A sum of squares for two coupled anharmonic coordinates

(a) A particle in two dimensions has H = −∇² + V with V = 4x⁴ + x²y/4 + y²/4 (ħ²/2m = 1). E₀ is its lowest energy. Enclose E₀ between a sum of squares and a Gaussian.
(b) As in (a), with V = 4x⁴ + x²y/4 + y².
(c) As in (a), with V = 4x⁴ + x²y/4 + 2y².

Bounds are rounded outwards (lower ones down, upper ones up). Gaps and percentages come from the rounded numbers as printed.

(a) For any real vector field W, H = ΣAᵢ†Aᵢ + U with Aᵢ = ∂ᵢ + Wᵢ and U = V + div W − |W|². So E₀ ≥ min U.

W = (3x/2, 2y/5) has div W = 19/10 and |W|² = 9x²/4 + 4y²/25, so
  U = 4x⁴ + x²y/4 − 9x²/4 + 9y²/100 + 19/10
    = 4(x² + y/32 − 29/96)² + x²/6 + (551/6400)(y + 25/57)² + 577/380
and E₀ ≥ 577/380 > 1.51.

W = (31x/20, 9y/20 + 1/16) has div W = 2 and |W|² = 961x²/400 + 81y²/400 + 9y/160 + 1/256, so
  U = 4x⁴ + x²y/4 − 961x²/400 + 19y²/400 − 9y/160 + 511/256
    = 4(x² + y/32 − 993/3200)² + 2x²/25 + (279/6400)(y + 91/372)² + 31161/19375
and E₀ ≥ 31161/19375 > 1.60.

Upper bound. Let ψ² be Gaussian with variances (α, β) and mean (0, y₀), so that its kinetic energy is 1/(4α) + 1/(4β). Here ⟨V⟩ = 12α² + y₀α/4 + y₀²/4 + β/4. With α = 1/4, β = 1 and y₀ = 0, E₀ ≤ (1 + 1/4) + (3/4 + 1/4) = 9/4 = 2.25.

So 1.60 ≤ E₀ ≤ 2.25, a gap of 30% of the zero-point energy. Numerically (uncertified) E₀ ≈ 2.179. On the same scale the lower bounds 1.51 and 1.60 miss it by 31% and 27%, and the upper by 3.3%.

(b) W = (3x/2, 15y/16) has div W = 39/16 and |W|² = 9x²/4 + 225y²/256, so
  U = 4x⁴ + x²y/4 − 9x²/4 + 31y²/256 + 39/16
    = 4(x² + y/32 − 9/32)² + (15/128)(y + 3/10)² + 5403/2560
and E₀ ≥ 5403/2560 > 2.11.

Upper bound. Here ⟨V⟩ = 12α² + y₀α/4 + y₀² + β. With α = 1/4, β = 1/2 and y₀ = 0, E₀ ≤ (1 + 1/2) + (3/4 + 1/2) = 11/4 = 2.75.

So 2.11 ≤ E₀ ≤ 2.75, a gap of 24% of the zero-point energy. Numerically (uncertified) E₀ ≈ 2.682. On the same scale the lower bound misses it by 21%, and the upper by 2.5%.

(c) W = (7x/5, 7y/5) has div W = 14/5 and |W|² = 49x²/25 + 49y²/25, so
  U = 4x⁴ + x²y/4 − 49x²/25 + y²/25 + 14/5
    = 4(x² + y/32 − 1/4)² + x²/25 + (231/6400)(y + 200/231)² + 2914/1155
and E₀ ≥ 2914/1155 > 2.52.

Upper bound. Here ⟨V⟩ = 12α² + y₀α/4 + 2y₀² + 2β. With α = 1/5, β = 2/5 and y₀ = 0, E₀ ≤ (5/4 + 5/8) + (12/25 + 4/5) = 631/200 < 3.16.

So 2.52 ≤ E₀ ≤ 3.16, a gap of 21% of the zero-point energy. Numerically (uncertified) E₀ ≈ 3.097. On the same scale the lower bound misses it by 19%, and the upper by 2.0%.